12 repelling beads joined by 20 springs

Classical beads a to l move in a plane. Each of the springs ab, ad, ak, bc, bi, bk, cd, cl, de, dl, ef, ej, fg, fj, gh, gi, gl, hi, hj, jk has the energy r²/2, and each of the 66 pairs of beads adds −ln r, r being their distance. Springs can cross. Enclose the lowest energy E₀.

Bounds are rounded outwards (lower ones down, upper ones up), the best c down, and energies in other dimensions up. Unless stated otherwise, gaps come from the printed bounds, and shares of the gap are rounded so that they add up.

For any w > 0, −ln r ≥ m(w) − wr²/2 with m = (1 + ln w)/2, and equality at w = 1/r². Giving each pair a weight w leaves Σ m(w) plus a quadratic form in the positions, with the matrix Ω = L − L(w), where L is the springs' graph Laplacian and L(w) that of the weights. So Ω ⪰ 0 proves E₀ ≥ Σ m(w).

Equal weights. The degrees are 3, 4, 3, 4, 3, 3, 4, 3, 3, 4, 3, 3, and det(λ − L) = λ(λ − 4)(λ − 6)(λ³ − 10λ² + 28λ − 20)(λ³ − 10λ² + 30λ − 26)². Its lowest nonzero root, 1.09679, must cover the eigenvalue 12w of L(w), so w = 0.09139 (rounded down) and E₀ ≥ −45.96.

Paths. There are 20, 32, 14 pairs at graph distances D = 1, 2, 3. Try w = c/D². By Cauchy–Schwarz a pair's r² is at most D times the sum of r² along a shortest path, so it loads each spring there by c/D, shared equally among such paths. The loads, divided by c, are
bi de gl jk: 1 + 5/2 + 3/3 = 4.5
ad bc fg hj: 1 + 4/2 + (13/6)/3 = 3.7222
bk dl ej gi: 1 + 3/2 + (13/6)/3 = 3.2222
ab cd fj gh: 1 + 2/2 + (5/3)/3 = 2.5556
ak cl ef hi: 1 + 2/2 + (3/2)/3 = 2.5
Loads up to 1 keep Ω ⪰ 0, so c ≈ 0.2222. The unrounded c gives m ≈ −0.2520, −0.9452, −1.3507 and E₀ ≥ −54.20. Testing Ω directly allows c = 0.3463, for −39.56.

Free weights. E is convex in the Gram matrix of the beads, so its minimum in 11 dimensions is easy to find, and its unrounded distances give the best w, here rounded down.
pairs | D | r | w | m | r in 2D
ab cd fj gh | 1 | 1.428 | 0.49 | 0.1433 | 1.11–1.13
ad bc fg hj | 1 | 1.991 | 0.252 | −0.1892 | 1.96–2.21
ak cl ef hi | 1 | 1.452 | 0.474 | 0.1267 | 1.53–1.57
bi de gl jk | 1 | 2.402 | 0.173 | −0.3772 | 2.52–2.65
bk dl ej gi | 1 | 1.619 | 0.381 | 0.0175 | 0.96–1.64
ac fh | 2 | 2.238 | 0.199 | −0.3072 | 1.24–2.61
ae ci fl hk | 2 | 3.422 | 0.0854 | −0.7302 | 3.04–4.17
ai ce fk hl | 2 | 3.647 | 0.0751 | −0.7945 | 3.51–3.74
aj bh cg df | 2 | 3.428 | 0.0851 | −0.7320 | 3.80–3.94
al ck eh fi | 2 | 3.169 | 0.0995 | −0.6538 | 2.17–3.60
bd gj | 2 | 2.278 | 0.192 | −0.3251 | 1.00–2.92
bg bj dg dj | 2 | 3.168 | 0.0996 | −0.6533 | 3.17–3.60
bl dk eg ij | 2 | 2.678 | 0.139 | −0.4866 | 2.49–2.60
ek el ik il | 2 | 3.005 | 0.11 | −0.6036 | 2.02–3.39
af ah cf ch | 3 | 4.369 | 0.0523 | −0.9754 | 4.60–4.94
ag bf cj dh | 3 | 4.058 | 0.0607 | −0.9009 | 3.78–4.69
be di gk jl | 3 | 3.554 | 0.0791 | −0.7685 | 2.28–4.27
ei kl | 3 | 3.616 | 0.0764 | −0.7859 | 1.82–4.07
Ω has the diagonal 1.075, 1.949, 1.075, 1.949, 1.198, 1.075, 1.949, 1.075, 1.198, 1.949, 1.198, 1.198, and exact elimination finds only the positive pivots 1.07, 1.71, 0.788, 1.17, 0.753, 0.773, 1.24, 0.784, 0.008, 0.007, 0.003. So E₀ ≥ −33.15. Weights of 14 digits (0.01 s) give −33.10, and with the best of 150 descents in 2D,
−33.10 ≤ E₀ ≤ −29.82.

Relative to the spring energy, which the virial theorem fixes at 33, the gap is 49% with equal weights, 74% with paths, 30% with the best c and 9.9% with free weights. The relaxed optimum spans 3 dimensions (numerically), with Σx² = 26.5, 11.6, 11.6 along its principal axes. The trial has Σx² = 32.7, 18.9. Of the gap, from unrounded values, 8.1% is the quadratic form Ω, and the tangents lose 91.9%, led by the rows of bd (15.1%), bk (12.3%) and be (11.5%). The best energies found in 1D (−15.70) and in 3D (−33.09) obey the same bound.